Bending LiHe₂⁶⁺

In shape I: Nuclei 1–3, of charges 3, 2, 2, are fixed in the xy plane with R₁₂ = 1.1, R₂₃ = 1.1 and an angle of 60° at 2, which the x axis bisects. The angle opens to 90° in II, 120° in III, 150° in IV and 170° in V. An electron in ℝ³ has H = −½Δ − Σ Zᵢ/rᵢ in atomic units, Zᵢ being the 3 charges and rᵢ its distances to them. How do I, II, III, IV and V rank by the ground energy E, and by E + U with the nuclear repulsion U?

Bounds are rounded outwards (lower ones down, upper ones up). Differences and the percentage come from the printed bounds.

First, each one's point group, its repulsion, and the upper bound from an atomic orbital exp(−Zᵢrᵢ) on the best site:
I (C₂v): U = 16/1.1 is in [14.54545, 14.54546]. Site 1 feels the potential 4/1.1 ≈ 3.64, and gives E ≤ −8.11.
II (Cs): U = 10/1.1 + 6/√2.42 is in [12.94785, 12.94786]. Site 1 feels the potential 2/1.1 + 2/1.56 ≈ 3.10, and gives E ≤ −7.59.
III (Cs): U = 10/1.1 + 6/√3.63 is in [12.24009, 12.24010]. Site 1 feels the potential 2/1.1 + 2/1.91 ≈ 2.87, and gives E ≤ −7.35.
IV (Cs): U = 10/1.1 + 6/2.125037 is in [11.91438, 11.91439]. Site 1 feels the potential 2/1.1 + 2/2.13 ≈ 2.76, and gives E ≤ −7.24.
V (Cs): U = 10/1.1 + 6/2.191628 is in [11.82859, 11.82860]. Site 1 feels the potential 2/1.1 + 2/2.19 ≈ 2.73, and gives E ≤ −7.22.

By Lieb's monotonicity theorem, E can't fall if none of the 3 distances shrinks.
E(I) ≤ E(II): going from one to the other stretches R₁₃ from 1.1 to 1.56.
E(II) ≤ E(III): going from one to the other stretches R₁₃ from 1.56 to 1.91.
E(III) ≤ E(IV): going from one to the other stretches R₁₃ from 1.91 to 2.13.
E(IV) ≤ E(V): going from one to the other stretches R₁₃ from 2.13 to 2.19.

Write E = −k²/2. Relative to −½Δ + k²/2, each k/rᵢ has the eigenvalue 1/n on the nth shell of Sturmians (hydrogen orbitals with exponent k) about its site. Raising these to 1/(N+1) past shell N can only strengthen the attraction, and dropping them only weaken it, so finite matrices enclose E (Birman–Schwinger). The table has these enclosures, and how many of the 10 pairs they order.
N | I | II | III | IV | V | by E | by E+U | time
2 | [−9.64, −6.65] | [−9.52, −5.99] | [−9.51, −5.74] | [−9.51, −5.64] | [−9.51, −5.62] | 0 | 0 | 40 ms
4 | [−8.66, −8.18] | [−8.17, −7.47] | [−8.01, −7.09] | [−7.96, −6.90] | [−7.94, −6.85] | 4 | 4 | 40 ms
6 | [−8.53, −8.34] | [−7.98, −7.71] | [−7.76, −7.41] | [−7.66, −7.27] | [−7.64, −7.23] | 6 | 7 | 0.1 s
8 | [−8.488, −8.398] | [−7.92, −7.79] | [−7.69, −7.51] | [−7.58, −7.38] | [−7.55, −7.34] | 7 | 9 | 0.2 s
12 | [−8.466, −8.433] | [−7.887, −7.840] | [−7.639, −7.578] | [−7.527, −7.456] | [−7.498, −7.424] | 9 | 9 | 2.2 s

N = 12 leaves open IV/V in E + U. The ground state is invariant under its point group, and the same shells give a floor ρ under the second invariant level. So an invariant Gaussian trial function with variance σ² has Temple's E ≥ ⟨H⟩ − σ²/(ρ − ⟨H⟩).
IV: 246 functions (2.0 s) give E ≤ ⟨H⟩ ≤ −7.499576 and σ² ≤ 0.000684; with ρ = −6.01, E(IV) ≥ −7.499576 − 0.000684/1.489576 ≥ −7.50004.
V: 246 functions (2.0 s) give E ≤ ⟨H⟩ ≤ −7.469203 and σ² ≤ 0.000741; with ρ = −5.99, E(V) ≥ −7.469203 − 0.000741/1.479203 ≥ −7.46971.

With the best bounds above, the differences in E are II − I in [0.546, 0.626], III − II in [0.20, 0.31], IV − III in [0.077, 0.140] and V − IV in [0.02986, 0.03084]. So I < II < III < IV < V. The widest enclosure is 6.3% of the least difference between I and V, 0.96329. The differences in E + U are IV − V in [0.05494, 0.05594], III − IV in [0.186, 0.248], II − III in [0.39, 0.51] and I − II in [0.971, 1.052]. So V < IV < III < II < I.